Dicke model of 10 qubits

N = 10 qubits with Pauli matrices X, Y, Z couple to an untruncated mode through q = a + a† and y = ΣXᵢ/√N. In units of a's quantum,
H = a†a + 0.125ΣZᵢ + 0.5qy.
Enclose the ground energy E over all spin sectors, and ⟨q²⟩.

Bounds are rounded outwards (lower ones down, upper ones up), and product states' energies are rounded up. Gaps come from the printed numbers.

With |A|² = A†A, a†a = |a − a†|²/4 + q²/4 − 1/2, so the commuting coordinates x = (q, y) have the potential xᵀKx/4, with K = [1, 1; 1, 0]. The qubits' splitting is Δ = 0.25. If their total spin were an oscillator (Holstein–Primakoff), the squared frequencies would be the eigenvalues of diag(1, 0.25)(K + diag(0, 0.25)), so z² − 1.0625z − 0.1875 = 0 and z ≈ −0.154, 1.22. A negative root means that ⟨X⟩ = 0 is unstable at large N, so there is no estimate. A product state with ⟨X⟩ = 0.968, and each mode in its best Gaussian state, gives E ≤ −2.65624. Ritz's method on 891 permutation-symmetric states about ⟨X⟩ = 0 gives E ≤ −2.66502, a gain of C ≈ 0.00878.

From below, subtract |A|²/4 for one operator A on each mode and each qubit, as if the ground state were a Gaussian in x.
For a: A = (a − a†) + 0.996q + 0.995y. Its commutator leaves (0.996 − 1)/2 = −0.002.
For a qubit: A = −icY + 1.001(X − y/√10) + (0.082q + 0.091y)/√10. Its own X has the weight 1.001 + (0.091 − 1.001)/10 = 0.91, so c = 0.25/0.91 ≈ 0.274725 makes the commutator supply 0.125Z. In the sum over the group, Σ(X − y/√N)² = N − y² and its cross terms cancel, so the group costs 10(c² + 1.001²)/4 ≤ 2.69369.
Let W's rows be the linear forms in x that end each A. What is left of K is
K + diag(0, 1.001²) − WᵀW = [0.00126, 0.001518; 0.001518, 0.003695].
That is positive semidefinite, with the nonzero pivots 0.0013, 0.0019, so E ≥ −0.002 − 2.69369 = −2.69569.

With more digits, and with parts of W left out:
restriction | lower bound | gap/C | time
no x in the mode's A (adiabatic) | −3.157 | 56 | 9 ms
W diagonal | −3.166 | 57 | 9 ms
no q in the qubits' A | −2.693 | 3.2 | 8 ms
no y in the mode's A | −3.130 | 53 | 9 ms
no restriction | −2.69094 | 3.0 | 9 ms

Re-optimized squares give H + 0.05q² ≥ −2.26443 and H − 0.01q² ≥ −2.79762. Subtracting E ≤ −2.66502 and dividing shows 8.0118 ≤ ⟨q²⟩ ≤ 13.26 in the ground state, where a's vacuum has 1.

With one thing changed, and C taken afresh in each row:
change | product state's ⟨X⟩ | its energy | oscillator estimate | E | gap/C
mode–qubit couplings × 0.25 | 0 | −1.250000 | −1.263544 | [−1.263428, −1.263416] | 8.9e-4
× 0.5 | 0 | −1.2500 | −1.3596 | [−1.3260, −1.3237] | 0.031
× 0.75 | 0.896 | −1.684 | unstable | [−1.743, −1.706] | 1.7
× 1.5 | 0.994 | −5.6944 | unstable | [−5.7104, −5.6967] | 6.0
× 2 | 0.998 | −10.03905 | unstable | [−10.04812, −10.03988] | 9.9
each N × 4 | 0.968 | −10.6249 | unstable | [−10.6564, −10.6331] | 2.8
each N × 20 | 0.968 | −53.1249 | unstable | [−53.1556, −53.1330] | 2.8